Two-dimensional CO¹³⁺ at a bond length of 0.15: a lower bound from the local energy, built term by term

An electron moves in the xz plane around two fixed nuclei on the z axis: A, of charge 8, at z = −0.075, and B, of charge 6, at z = 0.075. Its distances are a from A and b from B. E is the ground-state energy. In atomic units, without the constant Coulomb energy between A and B,
  H = −∇²/2 + V, with V = −8/a − 6/b.
A large variational calculation gives E ≈ −178.555 (computed), and the continuum starts at 0. The task is to prove a lower bound without a basis set.

The configurations are |a − b| ≤ 0.15 ≤ a + b. Let c = (a² + b² − 0.0225)/(2ab), the cosine of the angle between the directions to A and B. The lowest state is unique and has no nodes, so it is a function of a and b. With Δ = ∇²,
  |∇a|² = 1, |∇b|² = 1, ∇a·∇b = c, Δa = 1/a, Δb = 1/b.

The local energy of φ = exp(−S) is
  W = Hφ/φ = V + ΔS/2 − |∇S|²/2.
For any state ψ of this form, integration by parts gives ⟨ψ|H − W|ψ⟩ = ∫|∇ψ − ψ∇φ/φ|²/2 ≥ 0, so E ≥ inf W (Barta's inequality). Here S must be finite inside the region. It may have cusps, but no kink across a line, which would add a delta function to W. W is concave in the coefficients of S, so optimizing them is a convex problem with one constraint for each configuration, and only a few constraints are active. Adding a multiple of f to S changes W at the rate Δf/2 − ∇S·∇f. It can raise the best bound by at most its coefficient times the sum of these rates, weighted by the active constraints' Lagrange multipliers. Limits are for ε → 0⁺. Where W diverges, the constraint is that its leading coefficient is not negative, and the rates are those of that coefficient. The rates use the printed coefficients. Multipliers and optimized values are only computed. The multipliers add up to 1, apart from those where W diverges, and negligible ones are left out. “Proved” means that W ≥ the bound, with its denominators cleared, was verified rigorously for all configurations by Bernstein subdivision. Proved bounds are rounded down, and the gaps and their percentages come from the bounds and E as printed.

Start with S = αa + βb, for which
  W = (α − 16)/(2a) + (β − 12)/(2b) − α²/2 − β²/2 − αβc.
With β = 12 and α = 16, E ≥ −400 is proved, which leaves a gap of 220 to the computed E.
At the optimum, the active constraints are:
  (1) a = 0.05, b = 0.2 (on the axis, on the side of A): W = −α²/2 − αβ − β²/2 + 10α + 5β/2 − 190, multiplier 1
  (2) a = 0.15 + ε, b = ε (at B): εW → β/2 − 6, multiplier 51
  (3) a = ε, b = 0.15 + ε (at A): εW → α/2 − 8, multiplier 36
Constraint (1) lies on a = b − 0.15, where
  W = (β − 12)/(2b) − (α + β)²/2 + 10(α − 16)/(20b − 3).

Each new term comes from a scan of simple ones, with constants sized from the variational wave function. Every candidate in turn is added, with all the coefficients roughly optimized, and one is picked by how much of the gap it closes, with a penalty for a long Δf. The other candidates shown are sampled afterwards, favouring those that gain, but leaving out any that beat it or nearly tie. Pairs of the candidates shown are tried too, though some may be skipped. A pair is kept only if it looks clearly better than those tried that include the term picked and have no tiny coefficient. The search also tries dropping a term that it added earlier, or changing any constant in it. These tries are reported only when they are adopted.

Round 1. About 45 candidates are tried for a term γf, including these:
  f = ln(a + b), Δf = 9/(400ab(a + b)²).
  f = ab/(0.2 + a + b), Δf = a/(b(0.2 + a + b)) + b/(a(0.2 + a + b)) + 2c/(0.2 + a + b) − a(3 + 2c)/(0.2 + a + b)² − b(3 + 2c)/(0.2 + a + b)² + 4ab(1 + c)/(0.2 + a + b)³.
  f = (a − b)², Δf = 8 − 2a/b − 2b/a − 4c.
  f = (a − b)⁴, Δf = 4(a − b)³/a − 4(a − b)³/b + 24(1 − c)(a − b)².
  f = a²/(0.2 + a), Δf = 4/(0.2 + a) − 5a/(0.2 + a)² + 2a²/(0.2 + a)³.
With all the coefficients optimized again:
  f | rates at (1), (2), (3) | weighted sum | best γ | bound
  ln(a + b) | −210, 3.3, 3.3 | 77 | no gain (meaning under about 1% of what is left to gain)
  ab/(0.2 + a + b) | −8.5, 0.21, 0.21 | 9.8 | 23 | −209
  (a − b)² | −2.3, −0.15, −0.15 | −15 | −17 | −198
  (a − b)⁴ | −0.10, −0.0068, −0.0068 | −0.69 | −350 | −235
  a²/(0.2 + a) | −3.9, 0, 0 | −3.9 | no gain
Keep (a − b)², so that S = αa + βb + γ(a − b)².
With γ = −17, β = 7 and α = 11.6, E ≥ −198.5 is proved, which leaves a gap of 20.
At the optimum, the active constraints are:
  (1) a = 0.0283, b = 0.1513 (on the side of A): multiplier 0.91
  (2) a = 0.164, b = 0.014 (on the axis, on the side of B): multiplier 0.09
Constraint (2) lies on a = 0.15 + b, where
  W = (10β − 3γ − 120)/(20b) − (α + β)²/2 + (10α + 3γ − 160)/(3 + 20b).

Round 2. About 40 candidates are tried for a term δf, including these:
  f = a²/(0.03 + a), Δf = 4/(0.03 + a) − 5a/(0.03 + a)² + 2a²/(0.03 + a)³.
  f = a², Δf = 4. It makes ε²W → −2δ² at a = 1/ε + 0.15, b = 1/ε, so δ = 0.
  f = ln(0.1 + b), Δf = 1/(b(0.1 + b)) − 1/(0.1 + b)².
  f = (a − b)⁵, Δf = 5(a − b)⁴/a − 5(a − b)⁴/b + 40(1 − c)(a − b)³.
  f = ab/(0.5 + a + b), Δf = a/(b(0.5 + a + b)) + b/(a(0.5 + a + b)) + 2c/(0.5 + a + b) − a(3 + 2c)/(0.5 + a + b)² − b(3 + 2c)/(0.5 + a + b)² + 4ab(1 + c)/(0.5 + a + b)³.
  f = ln(0.5 + b), Δf = 2/(b(1 + 2b)²).
With all the coefficients optimized again:
  f | rates at (1), (2) | weighted sum | best δ | bound
  a²/(0.03 + a) | 5.6, −15 | 3.7 | 1.1 | −195.2
  ln(0.1 + b) | −14.7, 112 | −3.3 | no gain
  (a − b)⁵ | −0.028, −0.083 | −0.033 | −420 | −188.2
  ab/(0.5 + a + b) | 0.056, 4.5 | 0.46 | 4.3 | −196.4
  ln(0.5 + b) | −3.8, 31 | −0.67 | no gain
Keep (a − b)⁵, so that S = αa + βb + γ(a − b)² + δ(a − b)⁵.
With δ = −400, γ = −18, β = 6.2 and α = 11.7, E ≥ −188.4 is proved, which leaves a gap of 9.8.
At the optimum, the active constraints are:
  (1) a = 0.041, b = 0.14 (on the side of A): multiplier 0.64
  (2) a = 0.015, b = 0.165 (on the axis, on the side of A): multiplier 0.19
  (3) a = 0.157, b = 0.0242 (on the side of B): multiplier 0.17

Round 3. About 40 candidates are tried for a term ηf, including these:
  f = a²/(0.2 + a).
  f = (a − b)⁴.
  f = ln(0.01 + (a − b)²), Δf = 2(a − b)/(a(0.01 + (a − b)²)) − 2(a − b)/(b(0.01 + (a − b)²)) + 4(1 − c)/(0.01 + (a − b)²) + 8(a − b)²(c − 1)/(0.01 + (a − b)²)².
  f = a/(a + b), Δf = −9(a − b)/(400ab(a + b)³).
  f = ln(a + b).
With all the coefficients optimized again:
  f | rates at (1), (2), (3) | weighted sum | best η | bound
  a²/(0.2 + a) | 2.1, 6.1, −4.1 | 1.8 | 0.37 | −187.8
  (a − b)⁴ | 0.15, −0.41, 0.0036 | 0.019 | 26 | −187.9
  ln(0.01 + (a − b)²) | 50, −280, −150 | −47 | −0.092 | −185.4
  a/(a + b) | −29, 34, −7.5 | −13 | −0.020 | −188.1
  ln(a + b) | −29, −59, −44 | −37 | −0.061 | −186.2
Keep ln(0.01 + (a − b)²), so that S = αa + βb + γ(a − b)² + δ(a − b)⁵ + η ln(0.01 + (a − b)²).
With η = −0.09, δ = −250, γ = −14.7, β = 6.2 and α = 11.5, E ≥ −185.8 is proved, which leaves a gap of 7.2.
At the optimum, the active constraints are:
  (1) a = 0.0431, b = 0.1375 (on the side of A): multiplier 0.55
  (2) a = 0.016, b = 0.166 (on the axis, on the side of A): multiplier 0.23
  (3) a = 0.0718, b = 0.1088 (on the side of A): multiplier 0.16
  (4) a = 0.165, b = 0.015 (on the axis, on the side of B): multiplier 0.06

Round 4. About 40 candidates are tried for a term ζf, including these:
  f = ln(0.03 + a²), Δf = 4/(0.03 + a²) − 4a²/(0.03 + a²)².
  f = ln(a + b).
  f = ln(a² + b²), Δf = 9/(100(a² + b²)²).
  f = a². It makes ε²W → −2ζ² at a = 1/ε + 0.15, b = 1/ε, so ζ = 0.
With all the coefficients optimized again:
  f | rates at (1), (2), (3), (4) | weighted sum | best ζ | bound
  ln(0.03 + a²) | 19, 47, 1.3, −84 | 16 | 0.052 | −184.9
  ln(a + b) | −25, −67, −19, −56 | −36 | −0.063 | −183.4
  ln(a² + b²) | 38, −170, 59, −170 | −19 | −0.011 | −185.3
Keep ln(a + b), so that S = αa + βb + γ(a − b)² + δ(a − b)⁵ + η ln(0.01 + (a − b)²) + ζ ln(a + b).
With ζ = −0.06, η = −0.09, δ = −240, γ = −14.5, β = 6.62 and α = 11.83, E ≥ −183.6 is proved, which leaves a gap of 5.0.

In all, S = 11.83a + 6.62b − 14.5(a − b)² − 240(a − b)⁵ − 0.09 ln(0.01 + (a − b)²) − 0.06 ln(a + b)
gives E ≥ −183.6. The gap is 2.3% of the first one, and 2.8% of the binding energy. Optimized, all the terms give −183.4, and leaving out one that was added earlier would give:
  without (a − b)²: −224
  without (a − b)⁵: −187.2
  without ln(0.01 + (a − b)²): −186.2